Foreseeing from small pieces where a 2-RDM bound needs help: 10 electrons in 8 orbitals of methyl vinyl ether with its C4–H9 and C4–H10 bonds stretched to 1.95 Å

Methyl vinyl ether (C₃H₆O, SMILES COC=C, with its heavy atoms numbered from the left), with its C4–H9 and C4–H10 bonds stretched from 1.07 to 1.95 Å. Bond lengths in Å: C3–C4 1.32. We keep 10 electrons in 8 localized RHF/6-31G* orbitals, and freeze the other 22. Filled in the mean field: 1 = sp(O), 2 = p(O), 3 = σ(C4–H10), 4 = π(C3–C4), 5 = σ(H9–C4–H10). Empty: 6 = σ*(C4–H10), 7 = σ*(C4–H9), 8 = π*(C3–C4).

H = Σ h_pq E_pq + ½ Σ (pq|rs)(E_pq E_rs − δ_qr E_ps), where E_pq = a_p†a_q + b_p†b_q, and a and b annihilate up and down electrons. Our bounds are for this finite model, defined by these rounded integrals, with h_pq = h_qp, (pq|rs) = (qp|rs) = (rs|pq) and all others zero. Repulsion integrals under 12 were replaced by their mean field. All energies are in millihartree.
h11 = −4181, h22 = −3846, h33 = −3071, h44 = −3180, h55 = −2626, h66 = −2671, h77 = −2617, h88 = −2962, h13 = −1, h15 = 22, h16 = −42, h24 = −50, h28 = 128, h35 = 28, h36 = −371, h37 = −196, h48 = 73, h56 = 190, h57 = −444, h67 = 140
(11|11) = 887, (11|22) = 695, (11|33) = 185, (11|44) = 255, (11|55) = 171, (11|66) = 196, (11|77) = 170, (11|88) = 294, (22|22) = 740, (22|33) = 186, (22|44) = 273, (22|55) = 171, (22|66) = 192, (22|77) = 175, (22|88) = 318, (33|33) = 475, (33|44) = 349, (33|55) = 359, (33|66) = 440, (33|77) = 395, (33|88) = 350, (44|44) = 473, (44|55) = 288, (44|66) = 328, (44|77) = 340, (44|88) = 468, (55|55) = 363, (55|66) = 344, (55|77) = 399, (55|88) = 282, (66|66) = 513, (66|77) = 323, (66|88) = 327, (77|77) = 521, (77|88) = 336, (88|88) = 494
(12|12) = 83, (28|28) = 33, (34|34) = 27, (35|35) = 88, (36|36) = 105, (37|37) = 61, (38|38) = 33, (48|48) = 135, (56|56) = 81, (57|57) = 123, (67|67) = 27, (68|68) = 13, (78|78) = 13
(11|16) = 18, (11|28) = −101, (11|35) = −20, (11|36) = 15, (11|48) = 48, (11|57) = 37, (11|67) = −17, (22|16) = 12, (22|28) = −100, (22|35) = −14, (22|36) = 19, (22|48) = 60, (22|57) = 36, (22|67) = −18, (33|24) = −18, (33|28) = 30, (33|35) = −12, (33|36) = 85, (33|37) = 60, (33|48) = −103, (33|56) = −20, (33|57) = 75, (33|67) = −14, (44|28) = 38, (44|36) = 76, (44|37) = 49, (44|56) = −57, (44|57) = 85, (44|67) = −45, (55|28) = 21, (55|35) = 28, (55|36) = 13, (55|48) = −56, (55|56) = −22, (66|24) = −14, (66|28) = 24, (66|35) = −79, (66|36) = 26, (66|37) = 27, (66|48) = −80, (66|56) = 39, (66|57) = 88, (66|67) = −22, (77|24) = −16, (77|28) = 29, (77|35) = 89, (77|36) = 61, (77|37) = 35, (77|48) = −83, (77|56) = −82, (77|57) = −14, (88|28) = 33, (88|36) = 80, (88|37) = 53, (88|48) = 16, (88|56) = −54, (88|57) = 83, (88|67) = −41
(12|18) = −22, (24|48) = 26, (34|38) = −29, (34|46) = 12, (34|68) = −15, (34|78) = −12, (35|36) = 14, (35|37) = 19, (35|56) = −51, (35|57) = −38, (36|37) = 29, (36|48) = −40, (36|56) = −66, (36|57) = 33, (36|67) = −20, (37|48) = −29, (37|57) = 59, (38|46) = −13, (38|68) = 17, (38|78) = 14, (48|56) = 17, (48|57) = −30, (56|67) = 21, (57|67) = −40

We want to raise a lower bound on the energy E of the lowest singlet. In a large molecule, trying every condition would be too slow. Can small pieces of it, as in the method of increments, tell us which to add? The variational 2-RDM (two-electron reduced density matrix) lower bound, or bootstrap, is a semidefinite program. Its unknowns are the one- and two-body moments (expectation values), and it minimizes ⟨H⟩ under conditions that the true state meets. The moments that it finds, the minimizer, need not be those of any state. They can be taken real, and averaged over spin rotations and the changes of orbitals' signs that leave H unchanged. We start with the sum rules ⟨N⟩ = 10, ⟨E_pq N⟩ = 10⟨E_pq⟩ and ⟨S²⟩ = 0, and with ⟨O†O⟩ ≥ 0 for every O that removes two electrons (the P condition), adds two (Q) or moves one (G). At each step we try several further conditions, and keep the cheapest that gains at least nine tenths as much as the best.

For orbital 1, say, α1 = a1†a1, β1 = b1†b1, α1′ = 1 − α1, n1 = E11, m1 = 2 − n1, and z1 and d1 project on zero and double occupation. A configuration lists the number of electrons in each orbital. The upper bound comes from a trial state, here the lowest singlet eigenvector, at −19661.373. Its main configurations, with their weights rounded down, are 22222000 82.8%, 22220020 3.4%, 22202002 2.8%, 22121200 2.6%, 22121020 1.6%, 22220200 1.6%. Numbers are computed in floating point unless they are called proved. Proved bounds are rounded outwards. Unproved energies and gains can be off by 1 in their last digit, as we round them so that they add up. Working uses the printed numbers, an expectation value given without working uses the unrounded moments, and a 0 may be a small number rounded.

We group each empty orbital with the filled one with which it has the largest exchange integral (pq|pq), which gives {1}, {2}, {3,6}, {4,8} and {5,7}. A piece is a few of these groups, with the other orbitals frozen at their mean-field occupations. P, Q and G are exact for two electrons or two holes, so the error starts with pairs of groups. We compare them with the lowest singlet of each such piece that has two to four empty orbitals.
piece | filled orbitals | largest integral that excites both | gap
{3,4,6,8} | σ(C4–H10) and π(C3–C4) | (36|48) = −40 | 2.925
{3,5,6,7} | σ(C4–H10) and σ(H9–C4–H10) | (36|56) = −66 | 1.907
{4,5,7,8} | π(C3–C4) and σ(H9–C4–H10) | (48|57) = −30 | 0.788
If these errors simply added, the whole bound's would be 5.620.

Step 1. P, Q and G give −19674.906, which leaves a gap of 13.533. We show a few of the moments, rounded, in units of 10⁻⁴. We mostly pick ones that differ a lot from the trial state's, or that a test below depends on.
moment | meaning | trial state | minimizer
d8 | π*(C3–C4) doubly occupied | 354 | 499
m4n7 | holes in π(C3–C4) times electrons in σ*(C4–H9) | 149 | 1425
m5n6 | holes in σ(H9–C4–H10) times electrons in σ*(C4–H10) | 1534 | 1882
m5n7 | holes in σ(H9–C4–H10) times electrons in σ*(C4–H9) | 2088 | 2360
n7n8 | electrons in σ*(C4–H9) times electrons in π*(C3–C4) | 154 | 1352
E75² | a pair from σ(H9–C4–H10) to σ*(C4–H9) | −3701 | −4048
E34E86 | electrons from π(C3–C4) to σ(C4–H10) and from σ*(C4–H10) to π*(C3–C4) | 542 | 758
Against the trial state, the minimizer changes the terms of H that move no electrons by +19.83. Among the others, it saves most on moving a pair from σ(H9–C4–H10) to σ*(C4–H9) (−4.27), then a pair from σ(C4–H10) to π*(C3–C4) (−4.10), then a pair from π(C3–C4) to π*(C3–C4) (−3.82).
With K = n6 + n7 + n8 electrons excited, ⟨K(K − 1)⟩/⟨K⟩ would be 1 for double excitations alone. It is 1.22 in the trial state and 2.26 in the minimizer, whose excitations come in larger bunches.

To find the numbered tests, we scan thousands of simple inequalities at the minimizer, and pick a few that it breaks, favouring short ones with a large estimated gain.

Erdahl's T2 condition is ⟨O†O + OO†⟩ ≥ 0 for any sum O of products of a creator followed by two annihilators. The three-body terms cancel.
(1) This tests the amplitude for moving two electrons from π(C3–C4) and σ*(C4–H10) to σ(C4–H10) and π*(C3–C4) with the T2 operators u = b8†a4a8, v = b6†a3a8 and w = b5†a6a8, writing (u,v) for ⟨u†v + vu†⟩.
(u,u) = ⟨α4α8β8′ + α4′α8′β8⟩ = ⟨α8 − α4′α8 + α4′β8 − α8β8⟩ = 516 − 501 + 494 − 499 = 10
(v,v) = ⟨α3β6′α8 + α3′β6α8′⟩ = ⟨α8 + α3′β6 − α3′α8 − β6α8⟩ = 516 + 476 − 216 − 241 = 535
(w,w) = ⟨β5′α6α8 + β5α6′α8′⟩ = ⟨1 − β5′ − α6 − α8 + β5′α6 + β5′α8 + α6α8⟩ = 10000 − 919 − 824 − 516 + 460 + 324 + 231 = 8756
(u,v) = ⟨−a3†b8†b6a4⟩ = −185
(u,w) = ⟨−a6†b8†b5a4⟩ = −230
(v,w) = ⟨−a6†b6†b5a3⟩ = −1132
For O = 14u + 6v + w, (O,O) = 196(10) + 36(535) + 8756 + 168(−185) + 28(−230) + 12(−1132) = −21128, which is impossible. The trial state gives 7216.

(2) X = α6 + α7 − α5′ takes integer values, so X(X − 1) ≥ 0.
⟨½X(X − 1)⟩ = ⟨α5′ − α5′α6 − α5′α7 + α6α7⟩ = 919 − 481 − 594 + 106 = −50, which is impossible. The trial state gives 2.1.

T1 is like T2, but for products of three annihilators. Braces limit O to some orbitals. Doublet or quartet limits O to that spin. We can ask that a few orbitals have a positive reduced density matrix, with only the electron numbers and spins that the other orbitals can complete. Its higher moments are new unknowns, shared with any other condition on those orbitals.
A condition's cost is its number of Lagrange multipliers: one for an equation or inequality, and r(r + 1)/2 for each spin block with r rows, which makes 6304 for P, Q and G. Its gain is the rise in the bound when we add it and solve again. Its gain in its piece is defined in the same way, for the piece made of its own orbitals, with the conditions kept so far that lie there.
condition | cost | gain in its piece | gain
T1 on {3,5,6,7} | 220 | 1.830 | 2.949
T1 on {4,5,7,8} | 220 | 0.486 | 0.376
quartet T2 on {3,4,6,8} | 300 | 2.796 | 2.290
quartet T2 on {3,5,6,7} | 300 | 1.830 | 2.559
quartet T2 on {4,5,7,8} | 300 | 0.486 | 0.478
density matrix of {3,4,6,8} | 902 | 2.925 | 4.754
We keep the density matrix of {3,4,6,8}, and the gap falls to 8.779.

Step 2.
moment | meaning | trial state | minimizer
m4n7 | holes in π(C3–C4) times electrons in σ*(C4–H9) | 149 | 1232
m4n8 | holes in π(C3–C4) times electrons in π*(C3–C4) | 1454 | 1813
n7n8 | electrons in σ*(C4–H9) times electrons in π*(C3–C4) | 154 | 1242
E75² | a pair from σ(H9–C4–H10) to σ*(C4–H9) | −3701 | −4130
E76m4 | an electron from σ*(C4–H10) to σ*(C4–H9), times holes in π(C3–C4) | 49 | −506
⟨K(K − 1)⟩/⟨K⟩ is 1.97, against 1.22 in the trial state.

The negative eigenvalues of the whole T1 matrix, over spin orbitals, add up to −6378 in those units, with most weight on products of the orbitals 347 (6%), 346 (6%), 568 (6%) and 457 (6%). Those of T2 add up to −28447, led by 5†47 (4%), 7†58 (3%), 8†47 (3%) and 7†47 (2%).

(3) This tests the amplitude for moving an electron from σ*(C4–H10) to σ*(C4–H9) with the T2 operators u = b7†a4a7, v = b6†a4a7 and w = b7†a3a8.
(u,u) = ⟨α4α7β7′ + α4′α7′β7⟩ = ⟨α7 − α4′α7 + α4′β7 − α7β7⟩ = 745 − 307 + 309 − 707 = 40
(v,v) = ⟨α4β6′α7 + α4′β6α7′⟩ = ⟨α7 + α4′β6 − α4′α7 − β6α7⟩ = 745 + 129 − 307 − 121 = 446
(w,w) = ⟨α3β7′α8 + α3′β7α8′⟩ = ⟨α8 + α3′β7 − α3′α8 − β7α8⟩ = 506 + 218 − 125 − 314 = 285
(u,v) = ⟨b7†b6α4′ − b7†b6α7⟩ = −123 − 100 = −223
(u,w) = ⟨a3†a8†a7a4⟩ = 147
(v,w) = 0
For O = 3u + v − w, (O,O) = 9(40) + 446 + 285 + 6(−223) − 6(147) − 2(0) = −1129, which is impossible. The trial state gives 522.

(4) X = m2 + m4 − n8, or 4 less the electrons in p(O), π(C3–C4) and π*(C3–C4), takes integer values, so X² ≥ X.
⟨X⟩ = ⟨m2 + m4 − n8⟩ = 94 + 1026 − 1011 = 109
⟨X²⟩ = ⟨m2 + m4 + n8 + 2 z2 + 2 z4 + 2 d8 + 2 m2m4 − 2 m2n8 − 2 m4n8⟩ = 94 + 1026 + 1011 + 2(16) + 2(433) + 2(432) + 2(46) − 2(164) − 2(1813) = 31
⟨½X(X − 1)⟩ = ½(31) − ½(109) = −39, which is impossible. The trial state gives 14.5.

T2′ extends T2 by letting each of its two squares add its own single annihilators, on any of the same orbitals, to O.
condition | cost | gain in its piece | gain
T1 on {3,5,6,7} | 220 | 1.830 | 2.636
T1 on {4,5,7,8} | 220 | 0.486 | 0.021
quartet T2 on {3,4,6,8} | 300 | 0.000 | 0.000
T1 on {2,3,5,6,7} | 875 | 1.830 | 2.660
density matrix of {3,5,6,7} | 902 | 1.907 | 3.864
density matrix of {4,5,7,8} | 902 | 0.788 | 0.719
quartet T2 on {2,3,5,6,7} | 1275 | 1.830 | 1.645
T2′ on {3,5,6,7} | 2928 | 1.907 | 3.060
The last addition has cut the gain of quartet T2 on {3,4,6,8} from 2.290 to 0.000. We keep the density matrix of {3,5,6,7}, and the gap falls to 4.915.

Step 3.
moment | meaning | trial state | minimizer
d6 | σ*(C4–H10) doubly occupied | 660 | 689
m5n8 | holes in σ(H9–C4–H10) times electrons in π*(C3–C4) | 174 | 1185
n7n8 | electrons in σ*(C4–H9) times electrons in π*(C3–C4) | 154 | 1145
E84² | a pair from π(C3–C4) to π*(C3–C4) | −3577 | −3725
E76n8 | an electron from σ*(C4–H10) to σ*(C4–H9), times electrons in π*(C3–C4) | 52 | −416
⟨K(K − 1)⟩/⟨K⟩ is 1.83, against 1.22 in the trial state.

(5) This tests the amplitude for moving an electron from σ*(C4–H10) to σ*(C4–H9) with the T2 operators u = b6†a6a8, v = b7†a6a8 and w = b6†a7a8.
(u,u) = ⟨α6β6′α8 + α6′β6α8′⟩ = ⟨β6 − α6β6 + α6α8 − β6α8⟩ = 774 − 689 + 90 − 129 = 46
(v,v) = ⟨α6β7′α8 + α6′β7α8′⟩ = ⟨β7 − α6β7 + α6α8 − β7α8⟩ = 715 − 82 + 90 − 288 = 435
(w,w) = ⟨β6′α7α8 + β6α7′α8′⟩ = ⟨β6 − β6α7 − β6α8 + α7α8⟩ = 774 − 82 − 129 + 285 = 848
(u,v) = ⟨b7†b6 − b7†b6α6 − b7†b6α8⟩ = 223 − 83 − (−90) = 230
(u,w) = ⟨−a7†a6β6 + a7†a6α8⟩ = −83 + (−118) = −201
(v,w) = ⟨−a7†b7†b6a6⟩ = −101
For O = 6u − 2v + w, (O,O) = 36(46) + 4(435) + 848 − 24(230) + 12(−201) − 4(−101) = −3284, which is impossible. The trial state gives 1432.

From here on, if no candidate gains much, we also try T2′ on one or two pieces of three groups, which we pick by an estimate on the whole molecule.
condition | cost | gain in its piece | gain
quartet T2 on {3,4,6,8} | 300 | 0.000 | 0.000
quartet T2 on {4,5,7,8} | 300 | 0.486 | 0.063
T1 on {2,4,5,7,8} | 875 | 0.816 | 0.103
quartet T2 on {1,4,5,7,8} | 1275 | 0.488 | 0.063
T2′ on {3,5,6,7} | 2928 | 0.000 | 0.000
T2′ on {2,3,4,6,8} | 10455 | 0.081 | 0.551
T2′ on {3,4,5,6,7,8} | 30201 | 2.765 | 4.015
We keep T2′ on {3,4,5,6,7,8}, and the gap falls to 0.900.

At three of the three steps, a condition with the largest gain in its piece also gained most in the whole. But at one of those steps it shared that largest gain with one that did worse in the whole. These three additions cost 32005. Leaving out each addition in turn would lose 0.001, 0.127 and 4.015. For comparison, P, Q and G would leave 3.744 with all of T1 at a cost of 15792, or 0.544 with all of T2′ at a cost of 164856.

For the conditions that we kept, the Lagrange multipliers write H as a constant plus terms with nonnegative expectation values (a sum-of-squares certificate, too long to print). Rounding them and the trial state, checking in exact arithmetic and rounding the result outwards proves −19662.274 ≤ E ≤ −19661.373.
Evaluating the certificate in the trial state shows where the remaining gap is, rounded so as to add up: 0.031 in P, 0.118 in Q, 0.306 in G, 0.011 in the density matrix of {3,4,6,8}, 0.041 in the density matrix of {3,5,6,7} and 0.393 in T2′ on {3,4,5,6,7,8}.